Casimir bounds for Mn₆ as a 6-site fragment of the honeycomb lattice

Sites 1, 2, 3, 4, 6 are Mn²⁺ (s = 5/2); site 5 is Mn³⁺ (s = 2). H = Σ J Sᵢ·Sⱼ over 5 bonds (model values, cm⁻¹):
J = 6 on 5–6
J = 3 on 2–3
J = 2 on 1–2, 2–4
J = −2 on 3–5
Bound E₀, the lowest of its 38,880 energies, by splitting H into solvable pieces.

Bounds are rounded outwards (lower ones down, upper ones up). Gaps, the slack and its shares come from the printed numbers.

If H is a sum of pieces, E₀ is at least the sum of their lowest eigenvalues. S(A) sums the spins on the sites A, so S(A)² = Σ s(s+1) + 2Σ Sᵢ·Sⱼ. Two such spins of sizes a and b, coupled to c (written a ⊗ b → c), have S(A)·S(B) = [c(c+1) − a(a+1) − b(b+1)]/2. Images are under (1 4).

Minimizing each bond, E₀ ≥ −2×2×(5/2)×(5/2 + 1) − 3×(5/2)×(5/2 + 1) − 2×2×(5/2) − 6×2×(5/2 + 1) = −113.25. That would need S₂·S(1,3,4) = −3×8.75 = −26.25, below its minimum −21.25.

A star is a site with some of its neighbours. A linear program shares the couplings among stars:
  S₂·S(1,3,4) ≥ −(5/2)×(15/2 + 1) = −21.25
  S₂·S(1,3) ≥ −(5/2)×(5 + 1) = −15; likewise S₂·S(3,4)
  −2 S₃·S₅ ≥ −2×(5/2)×2 = −10
  6 S₅·S₆ ≥ −6×2×(5/2 + 1) = −42
Pairs in several pieces get their full J: 2×1 = 2 on 1–2; 3×1 = 3 on 2–3 (and pairs equivalent by symmetry). So E₀ ≥ −21.25 − 2×15 − 10 − 42 = −103.25.

Any state's mean energy bounds E₀ from above. A collinear state with 2, 6 down satisfies every bond and gives −30 − 18.75 − 2×12.5 − 10 = −83.75. In a coupled state Sᵢ acts as gᵢS(A) (projection theorem), with g = 1 at first. Joining A to B adds the energy K times the product S(A)·S(B), where K = Σ J gᵢgⱼ over the bonds between them:
  Align S(1,3,4) to 15/2: g = 1/3.
  S₅ with S₆, 2 ⊗ 5/2 → 1/2: product (0.75 − 6 − 8.75)/2 = −7, K = 6, energy −42; g scales by (6 − 7)/0.75 = −4/3 and 7/3.
  S(1,3,4) with S(5,6), 15/2 ⊗ 1/2 → 7: product (56 − 63.75 − 0.75)/2 = −4.25, K = −2×(−4/3)×(1/3) = 8/9, energy −34/9; g scales by (63.75 − 4.25)/56 = 17/16 and −1/16.
  S(1,3,4,5,6) with S₂, 7 ⊗ 5/2 → 9/2: product (24.75 − 56 − 8.75)/2 = −20, K = 2×2×(17/48) + 3×(17/48) = 119/48, energy −595/12.
So E₀ ≤ −42 − 34/9 − 595/12 = −3433/36, with S = 9/2.

method | certified E₀ | relative gap to −98.427
5 bonds | ≥ −113.250 | 15%
+ 6 stars | ≥ −103.250 | 4.9%
+ mixtures of S(A)², S(B)², S(A)·S(B) (<0.1 s) | ≥ −103.250 | 4.9%
SDP, ⟨O†O⟩ ≥ 0 for O linear in the spins (11 moments, <0.1 s) | ≥ −119.216 | 21%
SDP, O quadratic (87 moments, <0.1 s) | ≥ −98.588 | 0.16%
collinear | ≤ −83.750 | 15%
coupled | ≤ −95.361 | 3.1%
diagonalization (blocks ≤ 530, 0.3 s) | −98.428 to −98.427 | 0

Uncertified ⟨Sᵢ·Sⱼ⟩, averaged over images, in the ground state (coupled state in brackets): −6.93 (−7.08) on 1–2, −7.24 (−7.08) on 2–3, 4.11 (1.89) on 3–5, −6.79 (−7.00) on 5–6. The last split's slack, −98.427 + 103.25 = 4.823, divides among its pieces by how far their means in that state (from unrounded correlations) exceed their minima:
piece | mean | minimum | share with images
−2 S₃·S₅ | −8.22 | −10 | 37%
S₂·S(1,3) | −14.17 | −15 | 34%
6 S₅·S₆ | −40.75 | −42 | 26%
S₂·S(1,3,4) | −21.11 | −21.25 | 3%

Diagonalization finds S = 9/2 for the ground state. It puts other total spins, led by 11/2, above −94.287, so at least 4.14 cm⁻¹ higher.